Saturation field of competing exchange on a five-coordinated trigonal net, J = (1, 0.8, −2)

Spins 1/2 sit on an infinite five-coordinated trigonal net. Its 3D cell has six sites (A1 to A6), and A3(0,0,−1) is A3 shifted by (0,0,−1) cells. Each cell's 15 bonds form three symmetry classes:
class 1, J₁ = 1: A1–A5, A2–A3, A4–A6 (making dimers)
class 2, J₂ = 0.8: A1–A3(0,0,−1), A1–A6, A2–A4(0,−1,−1), A2–A5(−1,−1,1), A3–A6(0,0,−1), A4–A5(−1,0,0) (making chains)
class 3, J₃ = −2: A1–A2, A1–A2(1,1,0), A3–A4, A3–A4(0,−1,0), A5–A6(0,0,−1), A5–A6(1,0,−1) (making chains)
H = Σ J Sᵢ·Sⱼ − h Σ Sᶻᵢ counts each bond once, with ħ = 1. Bound h*, the least h at which the fully polarized state is a ground state.

Bounds are rounded outwards (lower ones down, upper ones up). Gaps come from the printed bounds.

Let p₁, p₂, p₃ average the singlet projector Π = 1/4 − S·S by class, and n average ν = 1/2 − Sᶻ. A cell's energy exceeds the polarized state's by −3p₁ − 4.8 p₂ + 12p₃ + 6hn. Since 0 ≤ Πᵢⱼ ≤ νᵢ + νⱼ, and the antiferromagnetic couplings sum to 2.6 at A1, h* ≤ 2.6.

Give a magnon, or one flipped spin, the amplitudes u = 10, 9, −2, 0, −9, −8 on A1, A2, A3, A4, A5, A6 in every cell. A bond's Π is then (Δu)²/2, and by class Σ(Δu)² is 8² + 11² + 19² = 546, 6² + 2 × 9² + 12² + 2 × 18² = 990 and 4 × 1² + 2 × 2² = 12. So h* ≥ (546 + 0.8 × 990 − 2 × 12)/(2 × 330) = 219/110 > 1.990.

This optimized state lies below the polarized one for h under its entry, by interval arithmetic.
state | h* ≥
one magnon, with Bloch phases (0°, 0°, 65°) per cell | 2.197
A search for compact bound states of two, three or four magnons found none that beats one magnon.

Spread the coefficients of −3p₁ − 4.8 p₂ + 12p₃ + 6hn over a cluster to make an operator W, perhaps with added terms whose weights cancel over equivalent places. If W ≥ 0, then summing its symmetry copies shows that no state lies below the polarized one, so h* ≤ h. Here is one of 12 clusters tried with tuned weights, the best trade-off of bound and simplicity in its size range:
I, a pentagon with one of its 15 neighbours: A1, A2, A3, A4, A6, A6(0,0,−1)
The table has the best h at which a search by Newton's method certified each, to 0.001, with the number of free weights in brackets.
cluster | sites | equal weights | tuned weights | added pair terms | added three-site terms | gap relative to 2.197 | seconds
I | 6 | 2.688 | 2.198 (8) | 2.198 (20) | 2.198 (36) | 0.046% | 0.6

At h = 2.2, number the sites of I from 1 to 6 and share out these weights evenly:
Π, class 1, total −3: −1.5 over 2–3; −1.5 over 4–5
Π, class 2, total −4.8: −4.8 over 1–5; 0 over 3–6
Π, class 3, total 12: 6 over 1–2; 6 over 3–4
ν, total 13.2: 4.618 over 1; 0.95 over 2; 0.95 over 3; 0.95 over 4; 5.729 over 5; 0.003 over 6
With 1 to 6 flipped spins, W's lowest levels are 0.0028, 0.0058, 0.12, 1.2, 3.2, 13. Interval Cholesky factorization proves W ≥ 0.0027 outside the polarized state, where it vanishes, so h* ≤ 2.2. The table's 2.198 comes from a separate certificate at that h, with the weights tuned to seven decimals.

The best upper bound is the table's entry for I with tuned weights, whose certificate isn't printed. So 2.197 ≤ h* ≤ 2.198. The two sides are only 0.001 apart.